Gap between bands 1 and 2 in the continuum model of graphene twisted by 1.1°, with a 50 meV bias

Write wave vectors in the basis of two unit moiré reciprocal vectors, the second 60° anticlockwise of the first, so that G has integer entries and K = (1/3, 1/3). In one valley and in meV, layer 1 has 330 σ·p + 25 with p = k + G + K, and layer 2 has 330 σ·p − 25 with p = k + G − K. Tunnelling from 2 to 1 is T = Σ (70 + 120 σ·n) exp(iq·r), over q = (−1/3, −1/3), (2/3, −1/3), (−1/3, 2/3), where n is q's direction turned anticlockwise by 90°. Number the bands in order as …, −1, 1, …, continuing from the bare cones. Bound Δ = min E₂(k) − max E₁(k).

Bounds, including those on ‖W‖ and |k| below, are rounded outwards (lower ones down, upper ones up). Percentages and bounds on Δ come from the printed numbers.

T is 70 times one sum of three phases on its diagonal, and 120 times two others off it, and the three sums' squared sizes add up to 9. So W, which is all of H but the kinetic term, has ‖W‖ ≤ 3√(70² + 120²) + 25 ≤ 442.

H has no lowest level, so a truncated matrix A gives no bound by itself. In the window |E| < 140, and for |k| ≤ 0.578, an omitted wave keeps a margin d = 330(|G ± K| − 0.578) − 442 − 140. If every d is positive, the omitted block of H − E has an inverse between ±1/d, even while W is being switched on. So by the Schur complement, with N states kept, bands 1 and 2 lie between levels N/2 + 1 and N/2 + 2 of A − R and the same levels of A + R, where R = Σ W|p⟩⟨p|W/d over the omitted states. A bound counts only if it falls inside the window. Where a coarse search puts the edges:

states | least d | E₁ at Γ, in A | certified | E₂ at (1/18, 1/18), in A | certified
24 | 330(√(7/3) − 0.578) − 582 ≈ −269 | 12.55 | no bound | 48.99 | no bound
48 | 330(√(13/3) − 0.578) − 582 ≈ −86 | 12.33 | no bound | 47.56 | no bound
108 | 330(√(25/3) − 0.578) − 582 ≈ 180 | 12.089 | [12.049, 12.129] | 47.493 | [47.461, 47.524]
168 | 330(√(37/3) − 0.578) − 582 ≈ 386 | 12.088 | [12.087, 12.089] | 47.493 | [47.492, 47.494]

In A, E₁ is too high with 24 or 48 states, and E₂ is too high with 24 or 48 states. Threefold rotations leave 1/3 of the zone, a polygon with corners Γ = (0, 0), M′ = (1/2, −1/2), M = (0, 1/2), K′ = (2/3, −1/3) and K = (1/3, 1/3).

k | bare cones | E₁ | E₂
Γ | 191, 191 | [12.0, 12.1] | [48.9, 49.0]
M′ | 95, 95 | [3.1, 3.2] | [105.8, 105.9]
K | 0, 191 | [1.4, 1.5] | [113.3, 113.4]
K′ | 0, 191 | [−1.5, −1.4] | [99.6, 99.7]

A is affine in k. On a triangle, the top Ritz value of A + R in the centre's states up to band 1 is convex, and so greatest at a corner. Six triangles give E₁ ≤ 33.4:

corners | top Ritz value there
Γ, M, (1/6, 1/6) | 33.4, 15.5, 7.8
Γ, (1/4, −1/4), (1/3, −1/6) | 28.0, 5.7, 6.3
Γ, K′, K | 33.3, 25.0, 30.2
(1/6, 1/6), M, K | 9.4, 9.2, 8.0
(1/4, −1/4), M′, (1/3, −1/6) | 5.0, 7.9, 6.1
(1/3, −1/6), M′, K′ | 7.3, 8.4, 4.7

For E₂, add to A − R a large multiple of the projector on the centre's states up to band 1. By its rank, the least eigenvalue is still at most the level that bounds E₂. That is concave, and so least at a corner. Six triangles give E₂ ≥ 14.3:

corners | least eigenvalue there
Γ, M, (1/6, 1/6) | 19.2, 98.0, 71.0
Γ, (1/3, −1/6), K | 14.3, 52.0, 94.8
Γ, M′, (1/3, −1/6) | 20.6, 96.5, 71.6
(1/6, 1/6), M, K | 72.9, 99.2, 108.2
(1/3, −1/6), M′, K′ | 72.9, 97.9, 94.1
(1/3, −1/6), K′, K | 65.3, 84.0, 83.6

Conversely, E₁ ≥ 12.0875 at Γ and E₂ ≤ 46.1071 at about (0.057, 0.010), found by the bisection below, so Δ ≤ 34.0196. The slack is the distance to that, as a share of its size. Now bisect the worst cell repeatedly, each half keeping its parent's bound if that is better.

triangles | max E₁ ≤ | min E₂ ≥ | Δ ≥ | slack | time
6 + 6 | 33.4 | 14.3 | −19.1 | 156% | 0.4 s
24 + 24 | 15.7 | 44.7 | 29.0 | 15% | 2.1 s
100 + 100 | 12.0884 | 46.0982 | 34.0098 | 0.029% | 8.4 s

So 34.0098 ≤ Δ ≤ 34.0196 meV. Discarding the cells whose bounds rule them out puts the maximum within 0.037 of Γ and the minimum within 0.020 of (0.057, 0.01), up to symmetry, so the gap is indirect.